Vibrational levels v = 0 to 3 of ¹³C⁸¹Br

The ²Π state of ¹³C⁸¹Br, not rotating and with electron spin ignored, is modelled in cm⁻¹ on the whole line by

H = −4.349 d²/dx² + V, V = 28180y² + 300y³ + 3100y⁴ + 1900y⁵ + 900y⁶, y = 1 − e⁻ˣ < 1.

Here x = 1.7(r − 1.829) for a bond length r in Å, and the reduced mass 11.203 u gives the kinetic coefficient K = 4.349. V was fitted to CCSD(T)/def2-TZVPP energies from 1.60 to 2.23 Å (rms error 0.3 cm⁻¹ about its unrounded minimum) and made to keep a single well outside that range; the rounded numbers define H.

Enclose the eigenvalues E₀ < … < E₃. Could a single Morse curve have these 4 levels? All claims are about this model, not about experiment.

Bounds, including derived ones and any figure marked "at least", are rounded outwards (lower ones down, upper ones up). Unless stated otherwise, widths and differences come from the printed numbers.

A lower bound on E₃ from a trial function needs one on E₄ first. The Morse curve M = 28500(y + 0.0004)² − 10 lies under V, since V − M ≈ 9.995 − 22.8y − 320y² + 300y³ + 3100y⁴ + 1900y⁵ + 900y⁶ is never negative for y ≤ 1 (Sturm's theorem). Its levels, 704.4024(v + ½) − 4.349(v + ½)² − 10, are lower bounds by the min–max principle: E₀ ≥ 341.1, E₁ ≥ 1036.8, E₂ ≥ 1723.8, E₃ ≥ 2402.1 and E₄ ≥ 3071.7.

As trial functions take φ_v = exp(−(80.43 − v)x − 80.9e⁻ˣ) L_v^(160.86 − 2v)(161.8e⁻ˣ), with L a Laguerre polynomial. They are the eigenfunctions of a Morse curve close to 28463(y + 0.000371)², and their mean energies ε and variances σ² are rational. Kato's inequalities, ε − σ²/(β − ε) ≤ E_v ≤ ε + σ²/(ε − α) for E_(v−1) ≤ α < ε < β ≤ E_(v+1), pass each level's best bound so far to its neighbour. Going down, the first step is 2407.39855 − 24.759/(3071.7 − 2407.39855) for E₃. Going up from E₀ ≤ 349.3639, the first step is 1042.41274 + 7.0992/693.04884 for E₁.

v | ε | σ² | lower | upper
0 | 349.36382 | 4.181 | 349.3577 | 349.3639
1 | 1042.41274 | 7.0992 | 1042.4023 | 1042.4230
2 | 1728.40621 | 9.9995 | 1728.3914 | 1728.4208
3 | 2407.39855 | 24.759 | 2407.3612 | 2407.4351

Lehmann's method uses all functions at once: if (H − λ)(H − 3071.7) is negative on a j-dimensional space, at least j levels lie between λ and 3071.7, and as at most 4 lie below that, E_(4−j) > λ. Take exp(−(77.43 + k)x − 80.9e⁻ˣ) for k = 0, …, N − 1, which span φ₀ to φ₃ at N = 4. With Ritz values from above, the widths, in parts per million of the fundamental (693.1 cm⁻¹), are as follows. The first row is the table above, and the others are taken before rounding. Only the first row's time includes optimizing the exponents.

functions | E₀ | E₁ | E₂ | E₃ | time
one each | 8.9 | 30 | 42 | 110 | 400 ms
N = 4 | 0.049 | 2.3 | 7.8 | 50 | 7 ms
N = 8 | <0.001 | <0.001 | <0.001 | 3.2 | 8 ms
N = 12 | <0.001 | <0.001 | <0.001 | <0.001 | 10 ms

Combining the same 4 functions divides the width by 180 for E₀, and by 2.2 for E₃. To these digits no ε falls below its level, though only that of φ₀ is an upper bound in general. The best of these enclosures for ¹³C⁸¹Br, rounded outwards, are:

v | E_v | E_v − 2E_(v−1) + E_(v−2)
0 | [349.35969, 349.35970] | –
1 | [1042.41144, 1042.41145] | –
2 | [1728.40576, 1728.40577] | [−7.05745, −7.05741]
3 | [2407.38289, 2407.38290] | [−7.01721, −7.01717]

A Morse spectrum has equal second differences, so these levels are not one. Extrapolating it from the lowest three gives 3E₂ − 3E₁ + E₀ for v = 3. That lies in [2407.34262, 2407.34269], and is too low by at least 0.040 cm⁻¹.

Gaps and ratios use the printed bounds unless stated. Intermediate decimals and uncertified values are each rounded from full precision.